A sum of squares for two coupled anharmonic coordinates

(a) A particle in two dimensions has H = −∇² + V with V = 4x⁴ + x²y²/4 − x²y + 2y² (ħ²/2m = 1). E₀ is its lowest energy. Enclose E₀ between a sum of squares and a Gaussian.
(b) As in (a), with V = 4x⁴ + 4x²y² − x²y + 2y².
(c) As in (a), with V = 4x⁴ + 9x²y² − x²y + 2y².

Bounds are rounded outwards (lower ones down, upper ones up). Gaps and percentages come from the rounded numbers as printed.

(a) For any real vector field W, H = ΣAᵢ†Aᵢ + U with Aᵢ = ∂ᵢ + Wᵢ and U = V + div W − |W|². So E₀ ≥ min U.

W = (4x/3, 4y/3) has div W = 8/3 and |W|² = 16x²/9 + 16y²/9, so
  U = 4x⁴ + x²y²/4 − x²y − 16x²/9 + 2y²/9 + 8/3
    = 4(x² − y/8 − 2/9)² + x²y²/4 + (23/144)(y − 16/23)² + 4456/1863
and E₀ ≥ 4456/1863 > 2.39.

W = (3x/2, 11y/8 − 3/32) has div W = 23/8 and |W|² = 9x²/4 + 121y²/64 − 33y/128 + 9/1024, so
  U = 4x⁴ + x²y²/4 − x²y − 9x²/4 + 7y²/64 + 33y/128 + 2935/1024
    = 4(x² − y/8 − 9/32)² + x²y²/4 + (3/64)(y − 1/4)² + 163/64
and E₀ ≥ 163/64 > 2.54.

Upper bound. Let ψ² be Gaussian with variances (α, β) and mean (0, y₀), so that its kinetic energy is 1/(4α) + 1/(4β). Here ⟨V⟩ = 12α² + y₀²α/4 + αβ/4 − y₀α + 2y₀² + 2β. With α = 1/5, β = 2/5 and y₀ = 0, E₀ ≤ (5/4 + 5/8) + (12/25 + 1/50 + 4/5) = 127/40 < 3.18.

So 2.54 ≤ E₀ ≤ 3.18, a gap of 21% of the zero-point energy. Numerically (uncertified) E₀ ≈ 3.109. On the same scale the lower bounds 2.39 and 2.54 miss it by 23% and 18%, and the upper by 2.3%.

(b) W = (7x/5, 7y/5) has div W = 14/5 and |W|² = 49x²/25 + 49y²/25, so
  U = 4x⁴ + 4x²y² − x²y − 49x²/25 + y²/25 + 14/5
    = 4(x² − 27/100)² + 4(xy − x/8)² + 11x²/80 + y²/25 + 6271/2500
and E₀ ≥ 6271/2500 > 2.50.

Upper bound. Here ⟨V⟩ = 12α² + 4y₀²α + 4αβ − y₀α + 2y₀² + 2β. With α = 1/5, β = 3/10 and y₀ = 1/25, E₀ ≤ (5/4 + 5/6) + (12/25 + 754/3125 − 1/125 + 377/625) < 3.40.

So 2.50 ≤ E₀ ≤ 3.40, a gap of 27% of the zero-point energy. Numerically (uncertified) E₀ ≈ 3.363. On the same scale the lower bound misses it by 26%, and the upper by 1.1%.

(c) W = (4x/3, 4y/3) has div W = 8/3 and |W|² = 16x²/9 + 16y²/9, so
  U = 4x⁴ + 9x²y² − x²y − 16x²/9 + 2y²/9 + 8/3
    = 4(x² − y/8 − 2/9)² + 9x²y² + (23/144)(y − 16/23)² + 4456/1863
and E₀ ≥ 4456/1863 > 2.39.

W = (8x/5, 7y/5) has div W = 3 and |W|² = 64x²/25 + 49y²/25, so
  U = 4x⁴ + 9x²y² − x²y − 64x²/25 + y²/25 + 3
    = 4(x² − y/40 − 69/200)² + 9(xy − 2x/45)² + 41x²/225 + (3/80)(y − 23/25)² + 7788/3125
and E₀ ≥ 7788/3125 > 2.49.

Upper bound. Here ⟨V⟩ = 12α² + 9y₀²α + 9αβ − y₀α + 2y₀² + 2β. With α = 1/6, β = 1/4 and y₀ = 1/40, E₀ ≤ (3/2 + 1) + (1/3 + 1203/3200 − 1/240 + 401/800) = 35581/9600 < 3.71.

So 2.49 ≤ E₀ ≤ 3.71, a gap of 34% of the zero-point energy. Numerically (uncertified) E₀ ≈ 3.622. On the same scale the lower bounds 2.39 and 2.49 miss it by 34% and 31%, and the upper by 2.4%.